An electron and a repulsive charge in a 60° sector: hypervirial bounds

In effective atomic units, H = −½∇² + 1/r acts in the 2D continuum region r < 4, 0 < φ < π/3, with ψ = 0 at r = 4 and ψ = 0 on the flat part of the boundary. Use moments of the density to locate E, the lowest level with the angular factor sin 3φ, and its force on the wall at r = R = 4, meaning −∂E/∂R at fixed potential. Levels are counted within that sector.

Bounds, including intermediate ones, are rounded outwards (lower ones down, upper ones up), and the e at which the search starts is rounded down. Gaps come from the printed numbers.

With r = 4x and e = 32E, u = √r × (radial function) obeys −u″ + Qu = eu, where Q = (35/4)/x² + 8/x. Let ∫u² dx = 1 and w = u′(1)². For g(0) = 0, the commutator with g∂ + ∂g gives ⟨Dg⟩ = g(1)w, where Dg = ½g‴ + 2(e − Q)g′ − Q′g. So
  g = x: w = 2e − 8⟨1/x⟩
  g = x²: w = 4e⟨x⟩ − (35/2)⟨1/x⟩ − 24
  g = x³: w = 6e⟨x²⟩ − 32 − 40⟨x⟩
  g = x⁴: w = 8e⟨x³⟩ − (81/2)⟨x⟩ − 56⟨x²⟩
  g = x⁵: w = 10e⟨x⁴⟩ − 40⟨x²⟩ − 72⟨x³⟩
  g = x⁶: w = 12e⟨x⁵⟩ − (55/2)⟨x³⟩ − 88⟨x⁴⟩
  g = x⁷: w = 14e⟨x⁶⟩ − 104⟨x⁵⟩
  g = x⁸: w = 16e⟨x⁷⟩ + (91/2)⟨x⁵⟩ − 120⟨x⁶⟩
If Dg > 0 inside and g(1) ≤ 0, the two sides have opposite signs, so no level has that e. Dg is linear in e, so checking two energies excludes all between. The windows below are placed knowing the levels, from local-energy bounds.

Since 1/r ≥ 0.25, and the lowest level without it is at least 1.272, E ≥ 1.522. The search therefore starts at e = 48.

g = 2x − x² − 78x³ + 402x⁴ − 894x⁵ + 1014x⁶ − 573x⁷ + 128x⁸ has g(1) = 0 and
  x·Dg = e(4x − 4x² − 468x³ + 3216x⁴ − 8940x⁵ + 12168x⁶ − 8022x⁷ + 2048x⁸) + 3/2 + 2520x − 13161x² + 13248x³ + 36483x⁴ − 89232x⁵ + 65416x⁶ − 15360x⁷.
At e = 48 that is 3/2 + 2712x − 13353x² − 9216x³ + 190851x⁴ − 518352x⁵ + 649480x⁶ − 400416x⁷ + 98304x⁸, which stays above 0.68 on 0 < x < 1, coming closest near x = 0.48.
At e = 49 that is 3/2 + 2716x − 13357x² − 9684x³ + 194067x⁴ − 527292x⁵ + 661648x⁶ − 408438x⁷ + 100352x⁸, which stays above 0.32 on 0 < x < 1, coming closest near x = 0.49.
This excludes 48 ≤ e ≤ 49.

g = 5x − 64x² + 352x³ − 1051x⁴ + 1806x⁵ − 1774x⁶ + 923x⁷ − 197x⁸ has g(1) = 0 and
  x·Dg = e(10x − 256x² + 2112x³ − 8408x⁴ + 18060x⁵ − 21288x⁶ + 12922x⁷ − 3152x⁸) + 1080 − 9728x + (56971/2)x² − 13384x³ − 81247x⁴ + 156112x⁵ − (209911/2)x⁶ + 23640x⁷.
At e = 67 that is 1080 − 9058x + (22667/2)x² + 128120x³ − 644583x⁴ + 1366132x⁵ − (3062503/2)x⁶ + 889414x⁷ − 211184x⁸, which stays above 0.35 on 0 < x < 1, coming closest near x = 0.59.
At e = 79 that is 1080 − 8938x + (16523/2)x² + 153464x³ − 745479x⁴ + 1582852x⁵ − (3573415/2)x⁶ + 1044478x⁷ − 249008x⁸, which stays above 0.37 on 0 < x < 1, coming closest near x = 0.85.
This excludes 67 ≤ e ≤ 79.

Local-energy bounds show that the lowest level is the only one between e = 49 and 67, with the next Δ ≈ 57.5 higher. For each degree of g, linear programs extend chains of excluded windows inwards from those two values until the steps become small, each aimed part of the way to the known level and checked exactly. On what is left, any g with g(1) = 1 puts w between the extremes of Dg.
degree | new windows | e ≥ | e ≤ | gap/Δ | w ≥ | w ≤ | seconds
4 | 0 | 49 | 67 | 0.31 | 85 | 121 | 0.06
6 | 0 | 49 | 67 | 0.31 | 86 | 121 | 0.08
8 | 8 | 49.8 | 55.6 | 0.10 | 87 | 99 | 0.2
10 | 11 | 52.7 | 54.2 | 0.026 | 93.3 | 96.0 | 0.4
12 | 16 | 53.03 | 53.14 | 0.0019 | 93.82 | 94.02 | 0.6
14 | 16 | 53.0907 | 53.0951 | 7.7e-5 | 93.9383 | 93.9466 | 0.9
The best of these give 1.65908 ≤ E ≤ 1.65923, and the force w/(2R³) = w/128 lies between 0.733892 and 0.733958.

The eigenfunction has e ≈ 53.09, ⟨1/x⟩ ≈ 1.530, ⟨x⟩ ≈ 0.6815 and ⟨x²⟩ ≈ 0.4809 (uncertified), so the first relation reads w ≈ 106.18 − 12.24 ≈ 93.9.